Two fermions and an impurity in a one-dimensional trap

Two identical fermions A of mass 2 and an atom B of mass 1 move on a continuous line, each in a harmonic trap with ħ = ω = 1. Pairs repel by gδ(x − x′), with g(AB) = 0.5. E is the lowest level of even parity of the internal motion, without the centre of mass's ½.

Bounds are rounded outwards (lower ones down, upper ones up). Gaps come from the printed numbers.

In mass-scaled coordinates this is a plane oscillator, where a pair of reduced mass μ makes a δ line of strength γ = g√μ: 0.5√(2/3) = 0.40825 for AB. Each ordering fills a wedge of angle φ, with cos²φ = 1 × (2/3)/2² = 1/6 (65.905°) for AAB and cos²φ = (2/3) × (2/3)/1² = 4/9 (48.190°) for ABA. Free levels are 3, 5, 5, 7, 7, 7, 9, 9, …, and hard cores on all three pairs give 1 + 180°/65.905° in AAB, so 3 ≤ E ≤ 3.732.

In the free state with (1, 1) quanta along and across AA, √π V = 2 × 0.40825 × 5/12 ≈ 0.340, so first order estimates 3 + 0.340/√π = 3.192.

Weinstein weakens each line by letting it act on only n Hermite modes. With G their free resolvent, each negative eigenvalue of 1/γ + G(ε) is a level lifted above ε. Take ε = 3.05 and the mode exp(−x²/2), which leaves 2.55 for the motion across. On one line G = Γ(−1.025)/2Γ(−0.525) = −5.5767. Between lines √π G = Σⱼ C(2j, j) 4⁻ʲ cos²ʲφ/(2j + 1 − ε):
AB and the other AB: −1/2.05 − (2/9)/0.05 + (2/27)/1.95 + (20/729)/3.95 + (70/6561)/5.95 + …, so the whole series gives G = −2.7559.
On the normalized difference of the AB modes, 1/γ + G = 2.4495 − 5.5767 + 2.7559 ≈ −0.37. Of one free level under 3.05, none can stay, so E ≥ 3.05. At 3.1, 1.199 lifts zero of one, too few.

Rayleigh–Ritz with polynomials in each wedge's polar coordinates gives upper bounds. Gaps are relative to the shift from 3, about 0.159.
n | trial functions | lower | upper | gap | time
1 | hard cores | 3.05 | 3.74 | 434% | 50 ms
2 | 10 | 3.1586 | 3.1629 | 2.7% | 60 ms
4 | 36 | 3.1586996 | 3.1587033 | 0.0023% | 60 ms
8 | 78 | 3.15870014 | 3.15870019 | 3.1×10⁻⁵% | 80 ms
So 3.15870014 ≤ E ≤ 3.15870019.

The same methods enclose the other low levels of this symmetry.
level | free | bounds (lower at n = 8) | all cores hard
second | 5 | [5.130259, 5.130260] | 3 + 180°/65.905° ≈ 5.731 in AAB
third | 5 | [5.253722, 5.253723] | 1 + 360°/65.905° ≈ 6.462 in AAB
fourth | 7 | [7.069521, 7.069522] | 5 + 180°/65.905° ≈ 7.731 in AAB
fifth | 7 | [7.113729, 7.113730] | 3 + 360°/65.905° ≈ 8.462 in AAB
sixth | 7 | [7.252040, 7.252041] | 1 + 360°/48.190° ≈ 8.470 in ABA

Scaling all couplings:
g(AB) | lower at n = 16 | upper
0.05 | 3.0188167 | 3.0188168
0.25 | 3.0870580 | 3.0870581
1 | 3.2676099 | 3.2676100
5 | 3.5597240 | 3.5597243